Moment hierarchy for the spin-1/2 Heisenberg model on the honeycomb lattice

Spins 1/2 sit on the infinite honeycomb lattice. Its 2D cell has two sites (A1, A2), and A2(−1,0) is A2 shifted by (−1,0) cells. Each cell's three bonds are equivalent, with J = 1: A1–A2, A1–A2(−1,0), A1–A2(0,−1).
H = Σ J Sᵢ·Sⱼ counts each bond once, with ħ = 1. Bound the ground-state energy per site, e.

Bounds and proved ranges are rounded outwards (lower ends down, upper ends up), and a tiny safety margin can shift even round values. Gaps and percentages come from the printed numbers.

Let c be the mean of ⟨S·S⟩ over the bonds. Then e = 1.5 c. Squares give a first bound. Their four-spin terms cancel by S×S = iS, and an unbonded pair is given its extreme S·S.
Let S be A1's spin, and L the sum over A2, A2(−1,0), A2(0,−1). For U = −2.5 S − 0.5 L + iS×L and V = 1.2 + S·L,
  0 ≤ U†·U + V² = 6.1275 + 7.9 S·L + L².
On average S·L = 3c and L² ≤ 3.75, so 23.7 c ≥ −9.8775.
Multiplying by 5/79 gives e ≥ −0.6252.

Any state bounds e from above. These repeat a unit along the given cell vectors, perhaps with commuting or disjoint gates on top, so that interval arithmetic can evaluate them on the infinite lattice.
optimized unit | repeated by | e ≤
two unentangled spins | (1,0) (0,1) | −0.375 + 10⁻⁶
two spins with 3 commuting gates exp(−iθSᶻSᶻ), one a bond, in local axes | (1,0) (0,1) | −0.5191
one 16-site cluster | (3,−2) (1,2) | −0.5102
one 16-site cluster joined by four 4-site gates | (3,−2) (1,2) | −0.5380

The matrix ⟨P†Q⟩ over any list of operators is positive semidefinite in every state. A ground state averaged over symmetries keeps its energy, so entries can be equated under translations and 12 point operations, and many vanish or coincide by spin symmetries and time reversal. Optimizing over the remaining entries, or moments, is a semidefinite program, whose dual certificate is verified in interval arithmetic. The list is centred on A1, with 1 included, and reach is the sum of an operator's sites' distances from the centre, in bonds. For example, with A1, A2, A2(−1,0) as sites 0 to 2, the matrix's real part, summed over components, includes
P \ Q | S₀ | S₁ | S₂ | iS₀×S₁ | iS₀×S₂
S₀ | 3/4 | c | c | −c | −c
S₁ | c | 3/4 | ⟨S₁·S₂⟩ | c | 0
S₂ | c | ⟨S₁·S₂⟩ | 3/4 | 0 | c
iS₀×S₁ | −c | c | 0 | 3/8 − (1/2)c | (1/2)⟨S₁·S₂⟩
iS₀×S₂ | −c | 0 | c | (1/2)⟨S₁·S₂⟩ | 3/8 − (1/2)c

rung | operators added (how many) | moments | e ≥ | relative gap to −0.5380 | seconds
1 | Sᵢ to reach 1 (4) | 2 | −1.1251 | 109% | <0.1
2 | Sᵢ to reach 8 (109) | 60 | −1.1251 | 109% | 0.1
3 | Sᵢ·Sⱼ on bonds to reach 15 (144) | 158 | −0.7865 | 46% | 0.5
4 | Sᵢ×Sⱼ on bonds to reach 11 (81) | 268 | −0.5842 | 8.6% | 0.9
5 | rank-2 SᵢSⱼ on bonds to reach 15 (144) | 354 | −0.5842 | 8.6% | 2
6 | products of spins two steps apart to reach 6 (162) | 909 | −0.5782 | 7.5% | 5
7 | three-spin products to reach 5 (48) | 1140 | −0.5632 | 4.7% | 5
8 | Sᵢ×Sⱼ on bonds to reach 15 (144); products of spins two steps apart to reach 10 (405); three-spin products to reach 8 (132) | 1945 | −0.5620 | 4.5% | 33
Rank 2 is the symmetric traceless part of the tensor product, and pairs two steps apart get all three products. Three-spin products live on connected triples, as Sᵢ(Sⱼ·Sₖ) and Sᵢ·(Sⱼ×Sₖ). The levels of a three-arm star require 3c ≥ −1.25, but rungs 1, 2 and 3 have −2.250, −2.250 and −1.573. Rung 4 has −1.168.

Starting from rung 7's −0.5632, each group of operators is either dropped or extended by one shell, and the extensions' gains were used to choose rung 8:
operators | e ≥ if dropped | next reach (how many) | moments | e ≥ if extended
Sᵢ | −0.5689 | not run | – | –
Sᵢ·Sⱼ on bonds | −0.5636 | not run | – | –
Sᵢ×Sⱼ on bonds | −0.5707 | 13 (111) | 1140 | −0.5631
rank-2 SᵢSⱼ on bonds | −0.5632 | not run | – | –
products of spins two steps apart | −0.5689 | 8 (270) | 1344 | −0.5629
three-spin products | −0.5782 | 6 (96) | 1367 | −0.5629
Dropping three-spin products costs most, 0.015 or 60% of that rung's gap. Adding Sᵢ·Sⱼ on bonds gained 0.3386 at first, but only 0.0004 of that is lost by dropping them now.

Rung 8 raises the −0.6252 worked out above to −0.5620, with a separate certificate that isn't printed. So −0.5620 ≤ e ≤ −0.5380, which is 0.1630 to 0.1870 below the unentangled state's −0.375. Quantum Monte Carlo on 968 sites at temperature 1/40 gives an uncertified −0.5446 ± 0.0001, 73% of the way from the lower bound to the upper. Minimizing and maximizing a mean under rung 7 and e ≤ −0.5380 bounds it too.
symmetry-averaged mean | rung 8, uncertified | proved range
S·S on A1–A1(1,0) (2 steps) | 0.181 | 0.108 to 0.227
S·S on A1–A2(1,−1) (3 steps) | −0.170 | −0.268 to −0.044
S·S on A1–A2(1,0) (3 steps) | −0.150 | −0.244 to 0.003
S·S on A1–A1(1,1) (4 steps) | 0.148 | −0.031 to 0.241
S·S on A1–A1(2,0) (4 steps) | 0.140 | −0.066 to 0.246

At other values of the spin S, rung 7 and a state with commuting gates, its repeating unit and angles chosen afresh for each row, give these bounds, beside the rung's uncertified means, all divided by S²:
S | e/S² ≥ | e/S² ≤ | relative gap | c | S·S on A1–A1(1,0)
1 | −1.8577 | −1.7696 | 5.0% | −1.24 | 0.83
3/2 | −1.7302 | −1.6755 | 3.3% | −1.15 | 0.88
2 | −1.6694 | −1.6300 | 2.4% | −1.11 | 0.91
5/2 | −1.6339 | −1.6032 | 1.9% | −1.09 | 0.93
3 | −1.6106 | −1.5856 | 1.6% | −1.07 | 0.94